The saturation field of a Heisenberg magnet on the infinite edge-decorated cubic lattice

Site i has spin sᵢ and spin vector Sᵢ (ħ = 1), for which its name also stands. Letters name the sites of a cell, subscripts give the cell's coordinates, and H is the sum of h over all translations. When −BΣᵢ Sᵢᶻ is added, the fully polarized state is a ground state exactly when B ≥ B*. Enclose B* for
  (a) h = a₀₀₀·b₀₀₀ + a₀₀₀·c₀₀₀ + a₀₀₀·d₀₀₀ + a₁₀₀·b₀₀₀ + a₀₁₀·c₀₀₀ + a₀₀₁·d₀₀₀, with all spins 5/2
  (b) h = a₀₀₀·b₀₀₀ + a₀₀₀·c₀₀₀ + a₀₀₀·d₀₀₀ + a₁₀₀·b₀₀₀ + a₀₁₀·c₀₀₀ + a₀₀₁·d₀₀₀, with all spins 3/2
  (c) h = a₀₀₀·b₀₀₀ + a₀₀₀·c₀₀₀ + a₀₀₀·d₀₀₀ + 2a₁₀₀·b₀₀₀ + 2a₀₁₀·c₀₀₀ + 2a₀₀₁·d₀₀₀, with spin 1/2 on site a; 3/2 on sites b, c and d
  (d) h = a₀₀₀·b₀₀₀ + a₀₀₀·c₀₀₀ + a₀₀₀·d₀₀₀ + a₁₀₀·b₀₀₀ + a₀₁₀·c₀₀₀ + a₀₀₁·d₀₀₀, with spin 1/2 on site a; 5/2 on sites b, c and d

Bounds are rounded outwards (lower ones down, upper ones up). Percentages come from the rounded numbers as printed.

(a) Put nᵢ = sᵢ − Sᵢᶻ ≥ 0 and let J be the couplings. Counted from the polarized state, the energy is Σ Jnᵢnⱼ + Σ (B − Σⱼ Jsⱼ)nᵢ plus the transverse exchange. With |A|² = A†A, that exchange is the cross part of W/2, where
  W = (1/3)|a₀₀₀⁺ + 3b₀₀₀⁺|² + (1/3)|a₀₀₀⁺ + 3c₀₀₀⁺|² + (1/3)|a₀₀₀⁺ + 3d₀₀₀⁺|² + (1/3)|3b₀₀₀⁺ + a₁₀₀⁺|² + (1/3)|3c₀₀₀⁺ + a₀₁₀⁺|² + (1/3)|3d₀₀₀⁺ + a₀₀₁⁺|² + translates.
The rest of W is Σ κᵢSᵢ⁻Sᵢ⁺, and Sᵢ⁻Sᵢ⁺ = nᵢ(2sᵢ + 1 − nᵢ) ≤ 2sᵢnᵢ. Both W and Σ Jnᵢnⱼ are nonnegative and can be dropped. So no number of flips lowers the energy once B ≥ Σⱼ Jsⱼ + κᵢsᵢ at every site:
site | Σⱼ Jsⱼ | κᵢ | field
a | 15 | 1/3 + 1/3 + 1/3 + 1/3 + 1/3 + 1/3 = 2 | 20
b | 5 | 3 + 3 = 6 | 20
c | 5 | 3 + 3 = 6 | 20
d | 5 | 3 + 3 = 6 | 20
So B* ≤ 20.

One magnon, made by Σ uᵢSᵢ⁻, lowers the energy if B < Σ Jsᵢsⱼ(uᵢ − uⱼ)²/Σ sᵢuᵢ². With u = (3, −1, −1, −1) in every cell,
  B* ≥ [(75/2)·4²]/[(5/2)·3² + (15/2)·1²] = 20. The bounds meet, so B* = 20.

(b) Now
  W = (1/3)|a₀₀₀⁺ + 3b₀₀₀⁺|² + (1/3)|a₀₀₀⁺ + 3c₀₀₀⁺|² + (1/3)|a₀₀₀⁺ + 3d₀₀₀⁺|² + (1/3)|3b₀₀₀⁺ + a₁₀₀⁺|² + (1/3)|3c₀₀₀⁺ + a₀₁₀⁺|² + (1/3)|3d₀₀₀⁺ + a₀₀₁⁺|² + translates.
It is enough that B reach these fields:
site | Σⱼ Jsⱼ | κᵢ | field
a | 9 | 1/3 + 1/3 + 1/3 + 1/3 + 1/3 + 1/3 = 2 | 12
b | 3 | 3 + 3 = 6 | 12
c | 3 | 3 + 3 = 6 | 12
d | 3 | 3 + 3 = 6 | 12
So B* ≤ 12.

With u = (3, −1, −1, −1) in every cell,
  B* ≥ [(27/2)·4²]/[(3/2)·3² + (9/2)·1²] = 12. The bounds meet, so B* = 12.

(c) Now
  W = (1/3)|a₀₀₀⁺ + 3b₀₀₀⁺|² + (1/3)|a₀₀₀⁺ + 3c₀₀₀⁺|² + (1/3)|a₀₀₀⁺ + 3d₀₀₀⁺|² + (2/3)|3b₀₀₀⁺ + a₁₀₀⁺|² + (2/3)|3c₀₀₀⁺ + a₀₁₀⁺|² + (2/3)|3d₀₀₀⁺ + a₀₀₁⁺|² + translates.
It is enough that B reach these fields:
site | Σⱼ Jsⱼ | κᵢ | field
a | 27/2 | 1/3 + 1/3 + 1/3 + 2/3 + 2/3 + 2/3 = 3 | 15
b | 3/2 | 3 + 6 = 9 | 15
c | 3/2 | 3 + 6 = 9 | 15
d | 3/2 | 3 + 6 = 9 | 15
So B* ≤ 15.

With u = (8, −1, −1, −1) in every cell,
  B* ≥ [(27/4)·9²]/[(1/2)·8² + (9/2)·1²] = 2187/146 ≥ 14.9794.

Hence 14.9794 ≤ B* ≤ 15, a gap of 0.14% of the lower bound.

(d) Now
  W = (1/3)|a₀₀₀⁺ + 3b₀₀₀⁺|² + (1/3)|a₀₀₀⁺ + 3c₀₀₀⁺|² + (1/3)|a₀₀₀⁺ + 3d₀₀₀⁺|² + (1/3)|3b₀₀₀⁺ + a₁₀₀⁺|² + (1/3)|3c₀₀₀⁺ + a₀₁₀⁺|² + (1/3)|3d₀₀₀⁺ + a₀₀₁⁺|² + translates.
It is enough that B reach these fields:
site | Σⱼ Jsⱼ | κᵢ | field
a | 15 | 1/3 + 1/3 + 1/3 + 1/3 + 1/3 + 1/3 = 2 | 16
b | 1 | 3 + 3 = 6 | 16
c | 1 | 3 + 3 = 6 | 16
d | 1 | 3 + 3 = 6 | 16
So B* ≤ 16.

With u = (8, −1, −1, −1) in every cell,
  B* ≥ [(15/2)·9²]/[(1/2)·8² + (15/2)·1²] = 1215/79 ≥ 15.3797.

Hence 15.3797 ≤ B* ≤ 16, a gap of 4.0% of the lower bound.